Josephson array at offset charge 1/2 on the pyrochlore lattice: moment bootstrap

On the infinite pyrochlore lattice (corner-sharing tetrahedra), each site has a phase θ and an integer charge n = −i∂/∂θ. A site has 6 neighbours. With ν = n − 1/2 and θ_ij = θ_i − θ_j,
H = ½ Σ ν_i² − 0.1 Σ_⟨ij⟩ cos θ_ij.
Bound the ground-state energy per site, e.

Bounds and proved ranges are rounded outwards (lower ends down, upper ends up). Gaps come from the rounded bounds.

A first lower bound is an uncertainty relation. Let C + iS = 0.1 Σ_j exp i(θ − θ_j) around a site, so that C² + S² ≤ 0.36. For A = ν − i(2/3)S, A†A ≥ 0 reads ν² ≥ (2/3)C − (4/9)S². A site's energy is at least ½ν² − ½C ≥ (2/9)C² − (1/6)C − 0.08, so e ≥ −0.11125. Using instead ν² ≥ 1/4 and C ≤ 0.6 gives −0.175.

Trial states give the upper bounds 0.0258 from a mean-field product with ⟨n⟩ = 0.50 and |⟨exp iθ⟩| = 0.64; 0.0226 from a product of clusters of 4 sites.

The bootstrap works with the moments of a large periodic lattice's ground state, which stays a ground state when averaged over the space group, complex conjugation, the global phase and (θ, ν) → (−θ, −ν). Let 1 be a neighbour of site 0, with a prime for another such neighbour, and average over the choices. Products are Weyl-ordered. Then
e = ½⟨ν²⟩ − 0.3⟨cos(θ₀ − θ₁)⟩.
Minimizing this under constraints that the ground state obeys gives a lower bound. For any operators O, the matrix ⟨O†O′⟩ is positive (positivity), and ⟨[H, O]⟩ = 0 (stationarity). As no O can lower the energy, the matrix G(O, O′) = ½⟨O†[H, O′] + O′†[H, O]⟩ is positive too (stability). For example,
⟨[H, ν₀ exp i(θ₀ − θ₁)]⟩ = −0.05 − ¼⟨cos(θ₁ − θ₁′)⟩ − ⟨ν₀ν₁ cos(θ₀ − θ₁)⟩ + ⟨ν₀² cos(θ₀ − θ₁)⟩ + 0.05⟨cos(2θ₀ − 2θ₁)⟩ + ¼⟨cos(2θ₀ − θ₁ − θ₁′)⟩ = 0
G(ν, ν) = 0.3⟨cos(θ₀ − θ₁)⟩
G(exp(iθ), exp(iθ)) = 1/2
G(ν exp(iθ), ν exp(iθ)) = 1/8 + (3/2)⟨ν²⟩ + 0.3⟨cos(θ₀ − θ₁)⟩
G(exp(iθ), ν exp(iθ)) = 1/4 + ⟨ν²⟩

The first rung is positivity for the operators 1, ν₀, and ν_j and exp ±iθ_0j for the 6 neighbours j of site 0. Later rungs add stationarity and stability, which grow with the moments in use, and these groups of operators (not counting any that the first rung has):
phases (25 operators): exp iθ within two steps
far (66 operators): ν and exp iθ_ij on bonds with an end within one step
two-step (66 operators): exp iθ_ik for two-step paths ijk that contain site 0
doubles (12 operators): exp 2iθ_ij on bonds at site 0
kicks (38 operators): exp iθ_i times 1, ν_i, ν_j or exp iθ_ij on the same bonds
currents (24 operators): ν_i exp ±iθ_ij there
integers: ⟨O†N(N − 1)O′⟩ is positive for phase factors O, as N = n₀ or n₀ + n_j is a whole number
Each dual certificate is checked in interval arithmetic. Its residual is controlled by a priori bounds from ⟨ν²⟩ ≤ 0.86, which holds because e is at most the energy of n = 0.

Each row keeps the earlier constraints. Where there was a choice, the first column shows the gap that each candidate would leave, and the best was taken. Gaps to 0.0226 are relative to the best trial state's gain over the state n = 0, which is 1/8 − 0.0226 = 0.1024.
gap if added | added | moments | largest matrix | e ≥ | gap | seconds (other candidates excluded)
– | first rung | 11 | 20 | −0.0684 | 89% | 0.02
phases 89%, far 84%, two-step 79%, doubles 76%, kicks 60%, currents 61%, integers 70%, stationarity 89%, stability 89% | kicks | 33 | 38 | −0.0390 | 60% | 0.04
phases 59%, far 60%, two-step 60%, doubles 60%, currents 60%, integers 33%, stationarity 59%, stability 60% | integers | 77 | 38 | −0.0111 | 33% | 0.06
phases 28%, far 32%, two-step 32%, doubles 33%, currents 24%, stationarity 29%, stability 31% | currents | 80 | 44 | −0.0017 | 24% | 0.09
phases 19%, far 20%, two-step 18%, doubles 23%, stationarity 23%, stability 24% | two-step | 403 | 110 | 0.0046 | 18% | 0.5
phases 18%, far 17%, doubles 18%, stationarity 17%, stability 17% | far | 497 | 164 | 0.0050 | 17% | 1
phases 17%, doubles 17%, stationarity 17%, stability 17% | stationarity | 497 | 164 | 0.0055 | 17% | 1
phases 17%, doubles 17%, stability 16% | stability | 750 | 164 | 0.0059 | 16% | 3
phases 16%, doubles 16% | doubles | 858 | 176 | 0.0063 | 16% | 3
– | phases | 902 | 176 | 0.0063 | 16% | 5
The last rung has 70 stationarity equations. Its gap is 50% without integers, 21% without currents, 17% without two-step, 17% without far, 17% without stability and still 16% without any one of doubles, stationarity, kicks or phases.

Some optimal moments of the first and last rungs follow. They are uncertified, and quantities at an optimum use their unrounded values. Extremizing a moment on the last rung, with the energy held below the best trial state's, proves a range for it. A dash marks a first-rung moment that isn't in e, or a range that wasn't calculated.
moment | first rung | last rung | proved range
⟨ν²⟩ | 0.117 | 0.288 | 0.264 to 0.346
⟨cos(θ₀ − θ₁)⟩ | 0.42 | 0.46 | 0.36 to 0.51
⟨ν₀ν₁⟩ | – | −0.03 | −0.07 to 0.07
⟨cos(2θ₀ − 2θ₁)⟩ | – | 0.030 | –
At the last optimum, G(exp(iθ), ν exp(iθ))² ≤ G(exp(iθ), exp(iθ)) G(ν exp(iθ), ν exp(iθ)) reads 0.538² ≤ 0.500 × 0.695. In all, 0.0063 ≤ e ≤ 0.0226.

With kicks, integers, currents, two-step and far added, at other Josephson couplings:
factor | e ≥ | trial state's e | ⟨ν²⟩
1/4 | 0.0996 | 0.1042 | 0.249 to 0.273
1/2 | 0.0712 | 0.0801 | 0.249 to 0.310
2 | −0.153 | −0.121 | 0.27 to 0.58
4 | −0.534 | −0.500 | 0.38 to 0.84